Gap at charge neutrality of a Dirac cone in a hexagonal superlattice with plane group p6

In the infinite plane, H = σ·p + U + mσz with p = −i∇ and

U = 0.2 C₁ + 0.05 C₂
m = 0.5
C₁ = cos x + cos y + cos(x − y)
C₂ = cos(3x − y) + cos(2x − 3y) + cos(x + 2y)

The coordinates are the phases of the reciprocal basis vectors b₁ and b₂, the second anticlockwise of the first, and energies are in units of ħ|b₁| times the cone's velocity. Reciprocal vectors G = (h, j) have integer entries, and |G|² = h² + hj + j². Number the bands in order as …, −1, 1, …, continuing from the bare cones. Bound Δ = min E₁(k) − max E₋₁(k).

Bounds, including those on ‖W‖ and |k| below, are rounded outwards (lower ones down, upper ones up). Percentages and bounds on Δ come from the printed numbers.

Subdivision and term-by-term estimates bound the two entries of W = U + mσz: 0.12 ≤ 0.5 + 0.2 C₁ + 0.05 C₂ ≤ 1.25 and −0.88 ≤ −0.5 + 0.2 C₁ + 0.05 C₂ ≤ 0.25. So ‖W‖ ≤ 1.25.

H has no lowest level, so a truncated matrix A gives no bound by itself. In the window |E| < 0.75, and for |k| ≤ 0.578, an omitted wave keeps a margin d = |G| − 0.578 − 1.25 − 0.75. If every d is positive, the omitted block of H − E has an inverse between ±1/d, even while W is being switched on. So by the Schur complement, with N states kept, bands −1 and 1 lie between levels N/2 and N/2 + 1 of A − R and the same levels of A + R, where R = Σ W|p⟩⟨p|W/d over the omitted states. A bound counts only if it falls inside the window. Where a coarse search puts the edges:

states | least d | E₋₁ at Γ, in A | certified | E₁ at Γ, in A | certified
14 | (√3 − 0.578) − 2 ≈ −0.85 | −0.4288 | no bound | 0.4574 | no bound
38 | (√7 − 0.578) − 2 ≈ 0.07 | −0.4231 | [−0.48, −0.33] | 0.4554 | [0.38, 0.52]
86 | (√13 − 0.578) − 2 ≈ 1.03 | −0.42196 | [−0.42217, −0.42174] | 0.45469 | [0.45461, 0.45477]

In A, E₋₁ is too low with 14 or 38 states, and E₁ is too high with 14 or 38 states. The lattice's symmetries, with the spin turned to match, leave 1/6 of the zone, a triangle with corners Γ = (0, 0), K′ = (2/3, −1/3) and K = (1/3, 1/3).

k | bare cones | E₋₁ | E₁
Γ | 0, 0 | [−0.423, −0.421] | [0.454, 0.455]
(1/2, 0) | −0.50, 0.50 | [−0.535, −0.533] | [0.610, 0.612]
K′ | −0.58, 0.58 | [−0.550, −0.547] | [0.643, 0.645]

A is affine in k. On a triangle, the top Ritz value of A + R in the centre's states up to band −1 is convex, and so greatest at a corner. Six triangles give E₋₁ ≤ −0.418:

corners | top Ritz value there
Γ, (1/12, −1/24), (1/12, 1/12) | −0.418, −0.423, −0.431
(1/12, −1/24), (1/6, −1/12), (1/12, 1/12) | −0.423, −0.434, −0.431
(1/12, 1/12), (1/6, −1/12), (1/6, 1/6) | −0.436, −0.424, −0.470
(1/6, −1/12), (1/3, −1/6), (1/6, 1/6) | −0.431, −0.469, −0.457
(1/6, 1/6), (1/3, −1/6), K | −0.475, −0.434, −0.519
(1/3, −1/6), K′, K | −0.459, −0.516, −0.486

For E₁, add to A − R a large multiple of the projector on the centre's states up to band −1. By its rank, the least eigenvalue is still at most the level that bounds E₁. That is concave, and so least at a corner. Six triangles give E₁ ≥ 0.450:

corners | least eigenvalue there
Γ, (1/12, −1/24), (1/12, 1/12) | 0.450, 0.457, 0.466
(1/12, −1/24), (1/6, −1/12), (1/12, 1/12) | 0.457, 0.469, 0.466
(1/12, 1/12), (1/6, −1/12), (1/6, 1/6) | 0.471, 0.458, 0.512
(1/6, −1/12), (1/3, −1/6), (1/6, 1/6) | 0.465, 0.511, 0.498
(1/6, 1/6), (1/3, −1/6), K | 0.518, 0.473, 0.610
(1/3, −1/6), K′, K | 0.501, 0.606, 0.570

Conversely, E₋₁ ≥ −0.42217 at Γ and E₁ ≤ 0.45477 there too, so Δ ≤ 0.87694. The slack is the distance to that, as a share of its size. Now bisect the worst cell repeatedly, each half keeping its parent's bound if that is better.

triangles | max E₋₁ ≤ | min E₁ ≥ | Δ ≥ | slack | time
6 + 6 | −0.4180 | 0.4506 | 0.8686 | 0.95% | 0.2 s
24 + 24 | −0.42174 | 0.45461 | 0.87635 | 0.067% | 0.7 s

So 0.87635 ≤ Δ ≤ 0.87694. Discarding the cells whose bounds rule them out puts the maximum within 0.073 of Γ and the minimum within 0.037 of Γ, up to symmetry.